Ternary alloy on the diamond lattice: how to share the energy among clusters

The infinite diamond lattice has sites (0,0,0), (1,1,1), repeated with periods (2,2,0), (2,0,2) and (0,2,2), with metric R² = x² + y² + z². Each site holds an atom X, Y or Z. An X or Y has the energy −μ, and a pair of them has V, labelled by its symmetry class and species. Z has no energy.

class | R² | example | pairs per site
1 | 3 | (0,0,0) to (1,1,1) | 2

Bound the ground-state energy per site, E₀, for (V₁_XX, V₁_YY, V₁_XY, μ_X, μ_Y) = (6, 3, 6, 8, 9), (8, 5, 2, 6, 5) and (6, 4, −6, 8, 5).

With θ and P the fractions of sites and of ordered pairs that hold those species, the energy per site is E = 2V₁_XX P₁_XX + 2V₁_YY P₁_YY + 4V₁_XY P₁_XY − μ_X θ_X − μ_Y θ_Y. If a cluster's energy ε averages to E over its symmetry images, then E₀ ≥ min ε. Equal shares divide each coefficient by the number of such terms in the cluster. Optimized shares, from a linear program, move weight between terms that are congruent under the lattice's symmetries. Consistent marginals also allow differences of congruent products that are not in H, which average to zero too. Every bound is checked exactly on all states. The clusters need not be nested, and a site's letter also stands for its value.

sites | cluster | terms in θ_X, θ_Y, P₁_XX, P₁_YY, P₁_XY | states up to symmetry
5 | a (0,0,0), b (2,2,0), c (1,1,1), d (2,0,2), e (0,2,2) | 5, 5, 4, 4, 8 | 45
6 | a (1,−1,−1), b (2,−2,0), c (0,0,0), d (3,−1,1), e (1,1,1), f (2,0,2) | 6, 6, 6, 6, 12 | 92

For (6, 3, 6, 8, 9), take species Y where x ≡ 0 mod 2; otherwise species Z (2-site cell). Its moments (θ_X, θ_Y, P₁_XX, P₁_YY, P₁_XY) are (0, 1/2, 0, 0, 0), so E₀ ≤ −9/2. The table gives a lowest state of each cluster under equal shares, and its lower bounds. Gaps, in brackets, are relative to the ordering energy (a uniformly random configuration’s energy minus this one’s), −1 + 9/2 = 7/2. Consistent marginals gain nothing over optimized shares on these clusters. An entry “same” repeats the bound to its left.

sites | lowest state | equal | optimized
5 | YYZYY | −36/5 (77%) | −9/2
6 | ZYYZZY | −9/2 | same

So E₀ = −9/2. On 5 sites equal shares pick YYZYY, which, averaged over the cluster's symmetries, gives ⟨cʸ⟩ = 0 but ⟨aʸ⟩ = 1 (aˣ is 1 if a holds X, and otherwise 0), although these are congruent.

For (8, 5, 2, 6, 5), take species X where x ≡ 0 mod 2; otherwise species Z (2-site cell). Its moments are (1/2, 0, 0, 0, 0), so E₀ ≤ −3. Gaps, in brackets, are relative to the ordering energy, 1/9 + 3 = 28/9. Consistent marginals gain nothing over optimized shares on these clusters.

sites | lowest state | equal | optimized
5 | XXZXX | −24/5 (58%) | −3
6 | ZXXZZX | −3 | same

So E₀ = −3. On 5 sites equal shares pick XXZXX, which gives ⟨cˣ⟩ = 0 but ⟨aˣ⟩ = 1.

For (6, 4, −6, 8, 5), take species Y where x ≡ 0 mod 2; otherwise species X (2-site cell). Its moments are (1/2, 1/2, 0, 0, 1/2), so E₀ ≤ −37/2. Gaps, in brackets, are relative to the ordering energy, −43/9 + 37/2 = 247/18. Consistent marginals gain nothing over optimized shares on these clusters.

sites | lowest state | equal | optimized
5 | XXYXX | −97/5 (6.6%) | −37/2
6 | XYYXXY | −37/2 | same

So E₀ = −37/2. On 5 sites equal shares pick XXYXX, which gives ⟨aˣcʸ⟩ = 1 but ⟨aʸcˣ⟩ = 0.

The linear programs took 0.05 s on 5 sites and 0.04 s on 6 sites.